The Hartree–Fock weight in 2-pyrone, from energy moments

2-Pyrone, C₅H₄O₂, is the planar ring O–C(O)–CH–CH–CH–CH, numbered 1 to 6 in that order, with O7 on C2. The ring atoms lie on a circle in the yz plane, with z pointing from its centre to O1 and numbers increasing from +z towards +y, and outside bonds are radial. It has O1–C2 = 1.39, C2–C3 = 1.47, C3–C4 = 1.36, C4–C5 = 1.44, C5–C6 = 1.36, C6–O1 = 1.33, C2–O7 = 1.20 and C–H = 1.09 Å. Ĥ is the Coulomb Hamiltonian of 8 π electrons (42 more are frozen) in 7 orbitals: π₁² π₂² π₃² π₄² of Hartree–Fock (RHF) in cc-pVDZ, and the 3 virtual π combinations closest to the STO-3G space. Its rounded integrals define a finite-basis problem, not the continuum one. Energies are in mEh, with totals counted from E(RHF) = −341.398 Eh. The Fock levels are π₁ −665 (57% on O1), π₂ −517 (50% on O7), π₃ −456 (35% on C4), π₄ −330 (28% on C3), π₅ 162 (30% on C4), π₆ 251 (32% on C2) and π₇ 402. Percentages are uncertified weights of orbitals on atoms and, below, of vectors in excitations i → a of the RHF determinant (only the largest are listed).

ψ is the lowest of 490 ¹A′ states (in Cs), with energy E₀. Bound w = |⟨Φ|ψ⟩|², for the RHF determinant Φ, from its Lanczos coefficients a_k (diagonal) and b_k, which encode its energy moments, and a sharp floor under the second level. Bounds are rounded outwards. Widths are taken from the printed bounds; other table entries, intermediate steps and diagnostics use unrounded values.

As exceptions, (V/D)², the share of the variance and the share of the slack come from the printed numbers.

The second ¹A′ level (75% π₄ → π₅), rounded down, is β = 216. A verified Cholesky factorization of Ĥ − β plus a rank-one term proves that only ψ lies below it (this step needs the whole matrix, and is not timed below). So w is Φ's whole weight below 216. These are the heaviest excitations in ψ, each with the norm V and mean energy D of its part of ĤΦ, and the first-order weight (V/D)² (all uncertified):
excitation | coupling V | energy D | (V/D)² | weight in ψ
π₄² → π₅² | 58 | 550 | 0.011 | 0.011
π₃ π₄ → π₅ π₇ | 74 | 1028 | 0.0052 | 0.011
π₂ π₄ → π₅ π₆ | 49 | 879 | 0.0031 | 0.0056
π₃² → π₅² | 66 | 780 | 0.0072 | 0.0054
π₄² → π₆² | 57 | 753 | 0.0057 | 0.0050

Their V² make up 31% of the variance, b₁² = 245.37². With a₁ = 0, Cantelli's inequality gives w ≥ 216²/(216² + 245.37²) ≈ 0.436. Next, a₂ = 920.59, so the Ritz values are 460.295 ∓ √(460.295² + 245.37²) = −61.32 and 981.91. As E₀ is below the first, averaging (Ĥ − 981.91)² in Φ gives w ≤ (245.37² + 981.91²)/1043.23² ≈ 0.942 (Gauss). For the other side, the pivots of the Lanczos matrix minus β start from d₁ = −216, with d₂ = 920.59 − 216 + 245.37²/216 = 983.3. Closing the chain with a* = β + b₂²/d₂ = 216 + 415.45²/983.3 = 391.5 makes β an eigenvalue, with the levels −91.9, 216 and 1188 (Gauss–Radau) and the lowest eigenvector (1, −0.3744, 0.3218). No spectrum with these moments has less weight below β (Chebyshev–Markov–Stieltjes), so w ≥ 1/(1 + 0.3744² + 0.3218²) ≈ 0.804.

Repeating this for 9 steps (1 ms to find a_k and b_k), the lowest levels also enclose E₀ (Lehmann, Ritz). The last column uses the uncertified w = 0.90837:
k | a_k | b_k | d_k | a* | E₀ ≥ | E₀ ≤ | w ≥ | w ≤ | width/(1 − w)
1 | 0 | 245 | −216 | −63 | −278.8 | 0 | 0.436 | 1 | 6.2
2 | 921 | 415 | 983 | 392 | −91.9 | −61.3 | 0.804 | 0.942 | 1.5
3 | 1455 | 681 | 1063 | 652 | −75.1 | −68.7 | 0.883 | 0.923 | 0.44
4 | 1662 | 832 | 1011 | 901 | −72.4 | −70.5 | 0.901 | 0.915 | 0.15
5 | 1971 | 966 | 1070 | 1089 | −71.70 | −71.07 | 0.9060 | 0.9117 | 0.062
6 | 2178 | 1072 | 1090 | 1271 | −71.52 | −71.28 | 0.9077 | 0.9102 | 0.027
7 | 2079 | 1073 | 808 | 1642 | −71.472 | −71.385 | 0.9081 | 0.9092 | 0.012
8 | 2641 | 1194 | 999 | 1643 | −71.459 | −71.426 | 0.90827 | 0.90871 | 0.0048
9 | 2539 | 1028 | 895 | 1397 | −71.454 | −71.443 | 0.90833 | 0.90850 | 0.0019

At k = 3, 63% of the slack is in the lower bound, whose spectrum puts 0.060 at 216. The true second level has 0.0086, and the heaviest excited levels have 0.0086 at 216 (75% π₄ → π₅), 0.015 at 533 (22% π₄² → π₅ π₆) and 0.012 at 677 (9.3% π₃ π₄ → π₅ π₇), uncertified. Lowering β to 72 or −14 would leave w ≥ 0.805 or 0.497. Knowing E₀ = −71.45 would give Eckart's w ≥ 216/287.45 ≈ 0.751, and Gordon's w ≤ 1/(1 + (71.45/245.37)²) ≈ 0.922, and then [0.891, 0.913] at k = 2, [0.9049, 0.9100] at k = 3 and [0.9075, 0.9090] at k = 4.